Casimir bounds for spins 2 on an icosahedron

All 12 sites have spin s = 2. H = Σ J Sᵢ·Sⱼ over 30 bonds:
J = 1 on the path 1–2–…–12, 1–3, 1–6, 1–10, 1–12, 2–4, 2–9, 2–10, 3–5, 3–6, 4–8, 4–9, 5–7, 5–8, 6–12, 7–11, 7–12, 8–11, 9–11, 10–12
Bound E₀, the lowest of its 2.4×10⁸ energies, by splitting H into solvable pieces.

Bounds are rounded outwards (lower ones down, upper ones up). Gaps, the slack and its shares come from the printed numbers.

If H is a sum of pieces, E₀ is at least the sum of their lowest eigenvalues. S(A) sums the spins on the sites A, so S(A)² = Σ s(s+1) + 2Σ Sᵢ·Sⱼ. Two such spins of sizes a and b, coupled to c (written a ⊗ b → c), have S(A)·S(B) = [c(c+1) − a(a+1) − b(b+1)]/2. Images are under the 120 symmetries generated by (1 2)(4 6)(7 8)(9 12), (3 10)(4 9)(5 11)(6 12) and (2 3)(5 9)(6 10)(7 11).

Minimizing each bond, E₀ ≥ −30×2×(2 + 1) = −180. That would need S₁·S(2,3,6,10,12) = −5×6 = −30, below its minimum −22.

A star is a site with some of its neighbours. A linear program shares the couplings among stars:
  0.5 S₁·S(2,3,6,10,12) ≥ −0.5×2×(10 + 1) = −11 [12 images]
Pairs in several pieces get their full J: 2×0.5 = 1 on 1–2 (and pairs equivalent by symmetry). So E₀ ≥ −12×11 = −132. No weights do better: ⟨Sᵢ·Sⱼ⟩ = −4.4 on 1–2 (and images) obeys all such inequalities at this energy. But it makes S(1,2,3)² = 18 + 2×(−3×4.4) = −8.4, below its minimum 0.

Adding triangles:
  0.25 S(1,2,3)² ≥ 0 [20 images]
Pairs in several pieces get their full J: 2×0.5 = 1 on 1–2 (and pairs equivalent by symmetry). Subtract the squares' s(s+1) terms, 15×6 = 90. So E₀ ≥ −90. Bicliques such as S(1,2)·S(3,10) gain nothing.

S(A)², S(B)² and S(A)·S(B) commute, so mixed pieces are solvable too, bonded or not:
  0.306 S₁·S(2,3,6,10,12) + 0.056 S(2,3,6,10,12)² is least at 2 ⊗ 5 → 3: 0.306×(−12) + 0.056×30 = −1.992 [12 images]
  −0.016 S₁·S(2,4,5,7,9) + 0.004 S(2,4,5,7,9)² is least at 2 ⊗ 4 → 6: −0.016×8 + 0.004×20 = −0.048 [120 images]
  −0.016 S(1,2,3)·S(5,7,8) + 0.007 S(1,2,3)² + 0.007 S(5,7,8)² is least at 0 ⊗ 0 → 0: −0.016×0 + 0.007×0 + 0.007×0 = 0 [30 images]
Pairs in several pieces get their full J: 2×0.306 + 2×0.112 + 6×0.014 + 20×0.008 − 5×0.016 = 1 on 1–2; 2×0.112 + 16×0.008 − 22×0.016 = 0 on 1–4; 20×0.008 − 10×0.016 = 0 on 1–8 (and pairs equivalent by symmetry). Subtract the squares' s(s+1) terms, 7.02×6 = 42.12. So E₀ ≥ −12×1.992 − 120×0.048 − 42.12 = −71.784.

Any state's mean energy bounds E₀ from above. A collinear state with 2, 3, 6, 7, 8, 10 down frustrates 1–12, 2–3, 2–10, 3–6, 4–5, 4–9, 6–7, 7–8, 9–11, 11–12 and gives −20×4 + 10×4 = −40. In a coupled state Sᵢ acts as gᵢS(A) (projection theorem), with g = 1 at first. Joining A to B adds the energy K times the product S(A)·S(B), where K = Σ J gᵢgⱼ over the bonds between them:
  Align S(2,6) to 4: g = 1/2.
  Align S(5,9) to 4: g = 1/2.
  Align S(7,10) to 4: g = 1/2.
  S(7,10) with S₁₁, 4 ⊗ 2 → 2: product (6 − 20 − 6)/2 = −10, K = 2×1×(1/2) = 1, energy −10; g scales by (20 − 10)/6 = 5/3 and −2/3.
  S(5,9) with S₈, 4 ⊗ 2 → 2: product (6 − 20 − 6)/2 = −10, K = 2×1×(1/2) = 1, energy −10; g scales by (20 − 10)/6 = 5/3 and −2/3.
  S₁ with S(7,10,11), 2 ⊗ 2 → 4: product (20 − 6 − 6)/2 = 4, K = 1×(5/6) = 5/6, energy 10/3; g scales by 1/2 and 1/2.
  S₃ with S(5,8,9), 2 ⊗ 2 → 4: product (20 − 6 − 6)/2 = 4, K = 1×(5/6) = 5/6, energy 10/3; g scales by 1/2 and 1/2.
  S(3,5,8,9) with S₄, 4 ⊗ 2 → 2: product (6 − 20 − 6)/2 = −10, K = 1×(1/2) + 2×1×(5/12) + 1×(−1/3) = 1, energy −10; g scales by (20 − 10)/6 = 5/3 and −2/3.
  S(1,7,10,11) with S₁₂, 4 ⊗ 2 → 2: product (6 − 20 − 6)/2 = −10, K = 1×(1/2) + 2×1×(5/12) + 1×(−1/3) = 1, energy −10; g scales by (20 − 10)/6 = 5/3 and −2/3.
  S(1,7,10,11,12) with S(2,6), 2 ⊗ 4 → 2: product (6 − 6 − 20)/2 = −10, K = 2×1×(1/2)×(5/6) + 2×1×(1/2)×(25/36) + 1×(−2/3)×(1/2) = 43/36, energy −215/18; g scales by (6 − 10)/6 = −2/3 and 5/3.
  S(1,2,6,7,10,11,12) with S(3,4,5,8,9), 2 ⊗ 2 → 0: product (0 − 6 − 6)/2 = −6, K = 290/243, energy −580/81.
So E₀ ≤ −4×10 + 2×10/3 − 215/18 − 580/81 = −8495/162, with S = 0.

method | certified E₀ | relative gap to −63.466
30 bonds | ≥ −180.000 | 184%
+ 312 stars | ≥ −132.000 | 108%
+ 20 triangles | ≥ −90.000 | 42%
+ 30 bicliques | ≥ −90.000 | 42%
162 pieces as above | ≥ −71.784 | 13%
best mixed pieces found on pairs, ≤ 6 connected sites, stars or bicliques (<0.1 s) | ≥ −71.740 | 13%
SDP, ⟨O†O⟩ ≥ 0 for O linear in the spins (3 moments, <0.1 s) | ≥ −80.499 | 27%
SDP, O quadratic (39 moments, 0.1 s) | ≥ −66.300 | 4.5%
collinear | ≤ −40.000 | 37%
coupled | ≤ −52.438 | 17%
matrix-product state (80 multiplets kept, S = 0, 3 s) | ≤ −63.466 | 0

Uncertified ⟨Sᵢ·Sⱼ⟩, averaged over images, in the matrix-product state (coupled state in brackets): −2.12 (−1.75) on 1–2. The last split's slack, −63.466 + 71.784 = 8.318, divides among its pieces by how far their means in that state (from unrounded correlations) exceed their minima:
piece | mean | minimum | share with images
−0.016 S₁·S(2,4,5,7,9) + 0.004 S(2,4,5,7,9)² | −0.0142 | −0.048 | 49%
0.306 S₁·S(2,3,6,10,12) + 0.056 S(2,3,6,10,12)² | −1.808 | −1.992 | 27%
−0.016 S(1,2,3)·S(5,7,8) + 0.007 S(1,2,3)² + 0.007 S(5,7,8)² | 0.068 | 0 | 25%
Rounding makes the shares total 101%.